The magnetization curve of a spin-½ Heisenberg strip with four sites, one hexagon, one octagon and one pendant spin per cell

Each cell n ∈ ℤ has spins aₙ, bₙ, cₙ and dₙ of length ½ (ħ = 1), and

H = H₀ − h Sᶻ_total, with H₀ = Σₙ [aₙ·bₙ + 2 (aₙ·aₙ₊₁ + bₙ·cₙ + cₙ·dₙ + cₙ·cₙ₊₁)].

Bound M, the ground state's Sᶻ per cell, for h ≥ 0.

Bounds on energies, M and h are rounded outwards (lower ones down, upper ones up). Widths come from the printed bounds.

Let e(h) be the ground-state energy per cell. At h = 4.5, the translates of

K = a₂·b₂ + 2 a₂·a₃ + 2 b₂·c₂ + c₁·d₁ + c₂·d₂ + 2 c₁·c₂ − 2.5 aᶻ₂ − 2 aᶻ₃ − 4.5 bᶻ₂ − 1.75 cᶻ₁ − 2.75 cᶻ₂ − 2.25 dᶻ₁ − 2.25 dᶻ₂

add up to H. The lowest sectors of K begin at −5.991 for total Sᶻ = ½ (35 states), −7.745 for 3/2 (21), −7.731 for 5/2 (7) and −6.75 for 7/2 (1). So e(4.5) ≥ −7.745.

Below, L ≤ e comes in the same way from clusters of up to eleven spins, with optimized weights. These are separate certificates, which are not printed, and L(4.5) = −7.423 improves on the bound from K. A matrix-product state with ⟨H₀⟩ ≤ ε and magnetization m (both rounded safely) gives e ≤ U = ε − hm, rounded up. Reversing all spins shows that M ≥ 0 for h > 0. A ground state at h is a trial state at h′, so (h′ − h)M ≤ U(h) − L(h′), and the best h′ on each side gives the last column. A cluster certificate proves M = 2 for h > 6.396.

h | ε | m | U | L | proved M
0 | −3.3395 | 0 | −3.3395 | −3.541 | within ±0.52
0.5 | −3.2518 | 0.326 | −3.4148 | −3.618 | 0 to 0.75
1 | −3.1106 | 0.527 | −3.6376 | −3.859 | 0.09 to 0.95
1.5 | −2.9266 | 0.6711 | −3.9332 | −4.162 | 0.31 to 1.10
2 | −2.6014 | 0.8576 | −4.3166 | −4.578 | 0.46 to 1.23
2.5 | −2.2724 | 1.0047 | −4.7841 | −5.058 | 0.62 to 1.32
3 | −1.9447 | 1.124 | −5.3167 | −5.579 | 0.76 to 1.41
3.5 | −1.5859 | 1.2344 | −5.9063 | −6.154 | 0.88 to 1.52
4 | −1.1388 | 1.3534 | −6.5524 | −6.77 | 0.99 to 1.67
4.5 | −0.4383 | 1.5174 | −7.2666 | −7.423 | 1.12 to 1.75
5 | 0.2325 | 1.6606 | −8.0705 | −8.216 | 1.30 to 1.79
5.5 | 0.579 | 1.7265 | −8.9167 | −9.049 | 1.49 to 1.84
6 | 1.0783 | 1.8131 | −9.8003 | −9.882 | 1.58 to 1.90
6.5 | 2.25 | 2 | −10.75 | −10.75 | 2

The trial magnetization rises at every step of this grid until it saturates.

At h = 3, the rows 1.5 and 4.5 give (−4.162 + 5.3167)/1.5 ≤ M ≤ (−5.3167 + 7.423)/1.5. That interval depends on the cluster (a run of sites in the order a₁, b₁, c₁, d₁, a₂, …) as follows.

best of up to three clusters of each length, by the sum of both L | L(1.5) | L(4.5) | M(3) | width, as a part of saturation | time
a₁…c₂ | −4.793 | −7.741 | 0.34 to 1.62 | 64% | 0.08 s
a₁…d₂ | −4.722 | −7.722 | 0.39 to 1.61 | 61% | 0.07 s
c₁…c₃ | −4.579 | −7.441 | 0.49 to 1.42 | 47% | 0.3 s
c₁…d₃ | −4.549 | −7.434 | 0.51 to 1.42 | 46% | 0.8 s
first table (up to 11 spins) | −4.162 | −7.423 | 0.76 to 1.41 | 33% | 1 s

The rounded table can't prove an exactly flat plateau, but it limits how wide one can be. A state of magnetization M has ⟨H₀⟩ ≥ L + hM for every row of the first table. To be a ground state it must lie at or below every trial energy, which is possible only between the fields listed here for chosen values of M.

M | ⟨H₀⟩ ≥ | lowest h | highest h
0 | −3.541 | 0 | (−3.1106 + 3.541)/0.527 ≤ 0.82
1 | −2.558 | (−2.558 + 3.1106)/(1 − 0.527) ≥ 1.16 | (−1.1388 + 2.558)/(1.3534 − 1) ≤ 4.02